Two-sided bounds for a Dirac particle in the Pöschl–Teller well

In the continuum in three dimensions (ħ = c = 1, unit mass), the radial Dirac equations are G′ + κG/r = (1 + E − V)F and F′ − κF/r = (1 − E + V)G, with V = −0.4 sech²(0.1r). Bound the lowest level above −1 for κ = −1 (1s1/2), κ = −2 (2p3/2) and κ = 1 (2p1/2). Errors are relative to the binding energy 1 − E.

Bounds are rounded outwards (lower ones down, upper ones up). Errors come from the printed numbers.

Eliminating F shows that Q = ∫[(G′ + κG/r)²/(1 + E − V) + (1 − E + V)G²] dr vanishes on an eigenfunction. Its denominator is positive for E > −1, as V ≤ 0. Completing the square with any guess y(r) for −F/G gives Q ≥ ∫(1 + y²)(L − E)G² dr, where L = V + (1 − y² + y′ − 2κy/r)/(1 + y²). So E ≥ inf L. Since Q falls as E rises, any G with Q < 0 at a trial energy under 1 puts a level below it (Talman's minimax). Averages are taken in G². From a simple start, and with coefficients from convex optimization, each step adds the term that does best and can be rounded and proved in interval arithmetic, with near ties going to the shorter formula. A few of the others, picked by rank, are compared with it, using unrounded and uncertified optima. The tables give L at a few radii, the lower bound's error, and the time to round and prove it. Errors are measured from the middle of a validated node count's interval.

Take κ = −1 (1s1/2).
1. With y = 0.14, L = V + (0.9804 + 0.28/r)/1.0196 ≥ 0.685, tightest at r ≈ 3.4.
2. Adding r/(400 + r²) removes 99% of the error. That gain would be 88% as large with r e^(−0.05r) and 25% with r/√(4 + r²). With y = 0.002 + 15.91r/(400 + r²), y′ + 2y/r = 0.004/r + 15.91(1200 + r²)/(400 + r²)² and L ≥ 0.72085, tightest at r ≈ 3.1.
3. Adding r/√(400 + r²) removes 98% of the error. That gain would be 73% as large with e^(−0.05r) and 19% with r/(1 + r). With y = 0.000005 + 17.96r/(400 + r²) − 0.08951r/√(400 + r²), y′ + 2y/r = 0.00001/r + 17.96(1200 + r²)/(400 + r²)² − 0.17902(600 + r²)/(400 + r²)^(3/2) and L ≥ 0.7212782, tightest at r ≈ 2.3 and 6.1.
A node count gives 0.72128764 < E < 0.72128766.
step | L(0.9) | L(2.3) | L(3.9) | L(6) | L(9) | error | time
1 | 0.870 | 0.701 | 0.687 | 0.723 | 0.797 | 13% | 20 ms
2 | 0.72357 | 0.72103 | 0.72096 | 0.72155 | 0.72164 | 0.16% | 80 ms
3 | 0.7212841 | 0.7212783 | 0.7212802 | 0.7212783 | 0.721437 | 0.0034% | 0.2 s
G = r e^(−0.34r) has ⟨V⟩ ≈ −0.32451 and ⟨0.34²/(1.732 − V)⟩ ≈ 0.05627, whose sum is below −0.268, so E ≤ 0.732 (3.8%). G = r e^(−0.862√(r² + 100)) has ⟨V⟩ ≈ −0.3346021053 and ⟨(0.862r/√(100 + r²))²/(1.721288 − V)⟩ ≈ 0.0558900559, whose sum is below −0.278712, so E ≤ 0.721288 (0.00013%). The Schrödinger equation gives about 0.721874, rest mass included, which these bounds exclude even without the node count.

Take κ = −2 (2p3/2).
1. With y = 0.2, L = V + (0.96 + 0.8/r)/1.04 ≥ 0.762, tightest at r ≈ 5.1.
2. Adding r/(400 + r²) removes 96% of the error. That gain would be 90% as large with r e^(−0.05r). With y = 0.009 + 14.52r/(400 + r²), y′ + 4y/r = 0.036/r + 14.52(2000 + 3r²)/(400 + r²)² and L ≥ 0.7912, tightest at r ≈ 4.6 and 16.
3. Adding r/√(400 + r²) removes 97% of the error. That gain would be 91% as large with e^(−0.05r). With y = 0.0003 + 18.7r/(400 + r²) − 0.16753r/√(400 + r²), y′ + 4y/r = 0.0012/r + 18.7(2000 + 3r²)/(400 + r²)² − 0.67012(500 + r²)/(400 + r²)^(3/2) and L ≥ 0.792308, tightest at r ≈ 3.9 and 7.8.
A node count gives 0.7923469 < E < 0.7923470.
step | L(2) | L(3.7) | L(5.5) | L(7.8) | L(10) | error | time
1 | 0.923 | 0.781 | 0.763 | 0.792 | 0.832 | 15% | 20 ms
2 | 0.7983 | 0.7917 | 0.7915 | 0.7930 | 0.7934 | 0.55% | 90 ms
3 | 0.792468 | 0.792310 | 0.792323 | 0.792308 | 0.792495 | 0.019% | 0.2 s
G = r² e^(−0.42r) has ⟨V⟩ ≈ −0.284836 and ⟨0.42²/(1.7999 − V)⟩ ≈ 0.084719, whose sum is below −0.2001, so E ≤ 0.7999 (3.6%). G = r² e^(−0.729√(r² + 64)) has ⟨V⟩ ≈ −0.29220038 and ⟨(0.729r/√(64 + r²))²/(1.792393 − V)⟩ ≈ 0.08459264, whose sum is below −0.207607, so E ≤ 0.792393 (0.022%).

Take κ = 1 (2p1/2).
1. With y = −1.38/r + 0.2, y′ − 2y/r = 4.14/r² − 0.4/r and L ≥ 0.758, tightest at r ≈ 5.2.
2. Adding r/(400 + r²) removes 99% of the error. That gain would be 99.5% as large with r e^(−0.05r). With y = −1.3708/r + 0.004 + 14.13r/(400 + r²), y′ − 2y/r = 4.1124/r² − 0.008/r − 14.13(400 + 3r²)/(400 + r²)² and L ≥ 0.78842, tightest at r ≈ 4.7 and 14.
3. Adding r/(100 + r²) removes 95% of the error. That gain would be 99% as large with r e^(−0.1r). With y = −1.368/r − 0.0019 + 13.956r/(400 + r²) + 0.1808r/(100 + r²), y′ − 2y/r = 4.104/r² + 0.0038/r − 13.956(400 + 3r²)/(400 + r²)² − 0.1808(100 + 3r²)/(100 + r²)² and L ≥ 0.788823, tightest at r ≈ 5.8.
A node count gives 0.7888428 < E < 0.7888429.
step | L(2) | L(3.5) | L(5.4) | L(7.7) | L(10) | error | time
1 | 0.902 | 0.788 | 0.759 | 0.784 | 0.826 | 15% | 0.1 s
2 | 0.79077 | 0.78876 | 0.78850 | 0.78903 | 0.78902 | 0.20% | 0.2 s
3 | 0.788847 | 0.788848 | 0.788825 | 0.788847 | 0.788833 | 0.0094% | 0.4 s
G = r² e^(−0.42r) has ⟨V⟩ ≈ −0.284836 and ⟨(3/r − 0.42)²/(1.7966 − V)⟩ ≈ 0.081335, whose sum is below −0.2034, so E ≤ 0.7966 (3.7%). G = r² e^(−0.733√(r² + 64)) has ⟨V⟩ ≈ −0.29274916 and ⟨(3/r − 0.733r/√(64 + r²))²/(1.78889 − V)⟩ ≈ 0.08163823, whose sum is below −0.21111, so E ≤ 0.78889 (0.022%).

Without the node counts, the best bounds above put E(−2) − E(−1) between 0.071020 and 0.071115, and E(1) − E(−2) between −0.00357 and −0.00341, which fixes the sign of this spin–orbit splitting.